Five neutrons in the 0k17/2 shell with a schematic force: bounds on the ground state

Five neutrons occupy one j = 17/2 orbit, a finite basis of 18 states. In MeV,
H = −n₀ + 2 n₂ − 2 n₄ − n₆ − 2 n₈ + 3 n₁₀ + 3 n₁₂ − 3 n₁₄ + 2 n₁₆,
where n_J counts the pairs of angular momentum J = 0, 2, …, 16. Bound E, the lowest of the 325 levels with any total spin I.

Bounds are rounded outwards (lower ones down, upper ones up), and the certificate's collected terms down. Gaps and percentages come from the printed numbers.

⟨H⟩ depends only on the mean n_J ≥ 0, so minimizing it under any conditions that every state obeys bounds E from below. There are 5·4/2 = 10 pairs, so E ≥ 10·(−3) = −30. That minimum has n₁₄ = 10.

The square of the rank-k multipole operator (k = 1, …, 17) can't be negative. Recoupled into pairs, it is G_k = 5 + 2 Σ R_k(J) n_J ≥ 0, with R_k(J) = −18{17/2 17/2 J; 17/2 17/2 k} (a 6j symbol). With v particles unpaired (the seniority), the quasi-spin Casimir gives n₀ = (5 − v)(15 − v)/36. The levels divide into 1 with v = 1, 35 with v = 3 and 289 with v = 5, so n₀ ≤ 14/9.

Of these 18 inequalities the minimum violates four. Each step imposes the violated one that raises the bound most. Bounds come from the unrounded minima.
1. G₃ = 5 − (9044 n₀ + 7091 n₂ + 3241 n₄ − 994 n₆ − 3766 n₈ − 3595 n₁₀ − 329 n₁₂ + 3640 n₁₄ + 1904 n₁₆)/4522 is −3.05 there. Imposing G₃ ≥ 0 gives E ≥ −28.14, at n₈ ≈ 1.86 and n₁₄ ≈ 8.14. In its place, G₉ (which was −2.0) would give −28.44, G₂ (which was −2.3) would give −28.87 and G₈ (which was −1.4) would give −28.92.
2. G₂ = 5 + (6460 n₀ + 5749 n₂ + 4195 n₄ + 2050 n₆ − 290 n₈ − 2285 n₁₀ − 3251 n₁₂ − 2360 n₁₄ + 1360 n₁₆)/3230 is −1.11 there. Imposing G₂ ≥ 0 gives E ≥ −27.62, at n₄ ≈ 0.558, n₈ ≈ 1.83 and n₁₄ ≈ 7.61. In its place, G₈ (which was −0.35) would give −27.83.
3. G₈ = 5 + (74290 n₀ − 3335 n₂ − 26795 n₄ + 23035 n₆ − 2291 n₈ − 14603 n₁₀ + 21553 n₁₂ − 23888 n₁₄ − 8636 n₁₆)/37145 is −0.41 there. Imposing G₈ ≥ 0 gives E ≥ −27.46, at n₀ ≈ 0.1263, n₄ ≈ 0.3556, n₈ ≈ 1.935 and n₁₄ ≈ 7.583.
Now all 18 hold. For a certificate, subtract the conditions with rounded multipliers, collect terms, and give all 10 pairs the lowest coefficient:
H ≥ H − 0.28 G₃ − 0.49 G₂ − 0.37 G₈
≥ −5.7000 − 2.1600 n₀ + 1.6001 n₂ − 2.1689 n₄ − 1.6020 n₆ − 2.1664 n₈ + 3.2695 n₁₀ + 3.2581 n₁₂ − 2.1787 n₁₄ + 1.9976 n₁₆
≥ −5.7000 − 10·2.1787 ≥ −27.49. The unrounded certificate, which isn't printed, proves the stronger −27.46.
Leaving out one group at a time, the linear program falls to −28.51 without the odd-rank G_k and to −28.14 without the even-rank G_k, and can spare seniority.

Trial states in this sector bound E from above. The one of seniority 1, with n_J ≈ 1.56, 0.28, 0.50, 0.72, 0.94, 1.17, 1.39, 1.61, 1.83, gives E ≤ 1.89. The best vector in 325 determinants (20 ms), with n_J ≈ 0.01, 0.07, 1.36, 2.34, 0.96, 0.33, 1.05, 3.70, 0.17, gives E ≤ −13.45. The best vector's excess of 14.04 MeV over −27.49 comes from the certificate's terms (multiplier times value in the unrounded state), led by 5.4368·1.05 for n₁₂ (41%), 0.49·4.39 for G₂ (15%), 5.4482·0.332 for n₁₀ (13%), 0.5767·2.34 for n₆ (10%) and 0.37·3.48 for G₈ (9%).

For O of the form a†a†a† (T1) or a†a†a (T2), the three-body terms of O†O + OO† ≥ 0 cancel, which leaves 46 matrix conditions on the n_J, of size ≤ 9. Step 3 violates 17, above all T2 at rank 3/2. That one implies 198 n₀ + 12 n₂ − 24 n₄ + 81 n₆ + 35 n₈ + 34 n₁₀ + 76 n₁₂ − 37 n₁₄ + 3 n₁₆ ≥ 0, where step 3 has −196, and this cut alone gives −25.90. With all 46, a minimum (uncertified) has n_J ≈ 0.41, 0.00, 1.39, 0.72, 2.89, 0.00, 0.00, 4.59, 0.00.
conditions | E ≥ | gap | time
sum rules | −30.00 | 95% | <1 ms
linear program | −27.46 | 80% | 2 ms
+ T1 | −27.46 | 80% | 30 ms
+ T2 | −23.46 | 57% | 0.1 s
Gaps to the upper bound are shares of the 17.44 MeV of binding below 3.99, the mean energy of all states. So −23.46 ≤ E ≤ −13.45 MeV, with the lower bound from the T2 row, whose own certificate isn't printed.

At fixed I, Σ J(J + 1) n_J is fixed too, and each spin gets its own two lower bounds and upper bound. Here are eight of them.
I | levels | linear program | + T1, T2 | E ≤
1/2 | 3 | −24.56 | −21.45 | −5.03
3/2 | 5 | −24.64 | −23.39 | −1.23
5/2 | 8 | −24.67 | −23.43 | −13.45
7/2 | 10 | −24.70 | −23.46 | −11.90
9/2 | 13 | −24.75 | −23.46 | −9.85
11/2 | 14 | −24.81 | −23.46 | −9.00
13/2 | 16 | −24.88 | −23.45 | −10.03
15/2 | 17 | −24.96 | −23.44 | −12.11
The ground state lies at or below −13.45. Run on all 32 possible spins, listed or not, the linear program leaves I ≤ 59/2 for it, the least bound among the rest being −11.53 at I = 61/2. Adding T1 and T2 leaves I ≤ 45/2, the least bound among the rest being −12.22 at I = 47/2.